The spin of six strongly repelling electrons on an eight-dot piece of the triangular lattice

The dots, with one orbital each, lie on a triangular grid:

 1   2   3   4
   5   6   7   8

The 13 nearest-neighbour bonds are 1–2–3–4, 5–6–7–8, 1–5, 2–5, 2–6, 3–6, 3–7, 4–7 and 4–8. The Hamiltonian is H = −t Σ hᵢⱼ + U Σ nᵢ↑nᵢ↓, where hᵢⱼ = Σσ (c†ᵢσ cⱼσ + h.c.) hops along a bond. Here t = −1, so energies are in units of |t|.

This finite Hubbard model holds six electrons, and E(S) is its lowest energy with total spin S. Which spin does the ground state have at large U, and from which U on can that be proved?

Each U that suffices for the proof is rounded up, as are bounds marked ≤, and any U up to which a trial state wins is rounded down. Ratios and percentages come from the printed numbers.

The one-electron levels are −1.92542, −1.86081, −1 (twice), −0.25410, 0.44807, 2.11491 and 3.47735. The fully polarized state fills the lowest six, for an energy of −5.5923 at any U. Let T be the hopping, P project on states with no doubly occupied dot, and Q = 1 − P. At U = ∞ only PTP is left.

S | multiplets in P | in Q | lowest of T | lowest of PTP
0 | 140 | 1036 | −9.5725 | −5.40683
1 | 252 | 1260 | −9.5725 | −5.47102
2 | 140 | 280 | −7.9658 | −5.53439
3 | 28 | 0 | −5.5923 | −5.59226

The septet wins at U = ∞, and since that state feels no repulsion, its energy E* ≈ −5.59226 is an upper bound at every U. For another spin, let γ be the height of PTP above E*, and κ the depth of T below E*, so that Q(H − E*)Q ≥ U − κ. With B = QTP, the Schur complement shows that this spin lies above E* once U > κ + ‖B(PTP − E*)⁻¹B†‖, and more crudely once U > κ + ‖B‖²/γ. For S = 0 the crude value is about 3.9802 + 27.64/0.18543. Keeping all of QHQ gives the exact U at which the spin passes E*. Each value is rounded up and verified (4.2 s in all), and covers every larger U.

S | κ | γ | ‖B‖² | U that suffices: crude | with the resolvent | with all of QHQ
0 | 3.9802 | 0.18543 | 27.64 | 154 | 35.3 | 29.5
1 | 3.9802 | 0.12124 | 25.16 | 212 | 35.2 | 29.3
2 | 2.3735 | 0.05787 | 15.82 | 276 | 33.5 | 29.2

So the ground state is a septet for every U ≥ 29.5. The crude test asks for 9.4 times that, and the resolvent for 1.20 times. The limit is set by S = 0, although S = 2 comes closer at U = ∞. Trial states show where full polarization fails. Moving the top electron to the lowest orbital with its spin reversed gains 2.3735, and costs U times the double occupancy Σ⟨nᵢ↑⟩⟨nᵢ↓⟩ = 2×0.5316×0.0966 + 2×0.6876×0.2526 + 2×0.6226×0.1416 + 2×0.6582×0.0092 ≈ 0.639. A Gutzwiller factor g on the doubly occupied amplitudes trades one for the other.

g | ⟨T⟩ − E* ≤ | double occupancy ≤ | beats E* for U <
1 | −2.3734 | 0.63852 | 3.71
0.7 | −2.1986 | 0.46396 | 4.73
0.5 | −1.7450 | 0.30632 | 5.69
0.3 | −0.8414 | 0.13717 | 6.13
0.2 | −0.2074 | 0.06600 | 3.14
0.1 | 0.5107 | 0.01736 | never

The best state with one reversed spin beats E* up to U = 29.1, and one with S = 0 up to 29.4. The threshold for full polarization therefore lies between 29.4 and 29.5. The table's best Gutzwiller state gets to 21% of the latter. Uncertified values of E(S) − E*, for the spins that depend on U, are:

U | S = 0 | S = 1 | S = 2
1 | −2.977 | −3.102 | −1.795
2 | −2.235 | −2.424 | −1.347
5 | −1.007 | −1.233 | −0.621
10 | −0.365 | −0.485 | −0.220
20 | −0.088 | −0.071 | −0.027
50 | 0.076 | 0.051 | 0.024
100 | 0.131 | 0.086 | 0.041

Other electron numbers N < 8 go the same way.

N | E* | other S | κ | γ | ‖B‖² | U with the resolvent | with all of QHQ
2 | −3.7862 (S = 1) | 0 | 0.0646 | 0.2775 | 14.44 | 4.3 | 0.45
3 | −4.8274 (S = 1/2) | 3/2 | −0.0412 | 0.0412 | 0.00 | 0 | 0
4 | −5.7862 (S = 2) | 0 | 1.7863 | 0.0463 | 24.05 | 71.3 | 66.6
4 | the same | 1 | 0.9255 | 0.0394 | 16.18 | 49.3 | 45.3
5 | −6.0403 (S = 5/2) | 1/2 | 2.5322 | 0.1097 | 25.20 | 30.1 | 25.1
5 | the same | 3/2 | 1.6714 | 0.0513 | 16.33 | 30.2 | 26
7 | −3.4774 (S = 7/2) | 1/2 | 7.0951 | 0.1315 | 27.21 | 63.3 | 55.4
7 | the same | 3/2 | 6.3492 | 0.0741 | 22.87 | 69.1 | 62
7 | the same | 5/2 | 4.0403 | 0.0322 | 15.09 | 71.8 | 67.2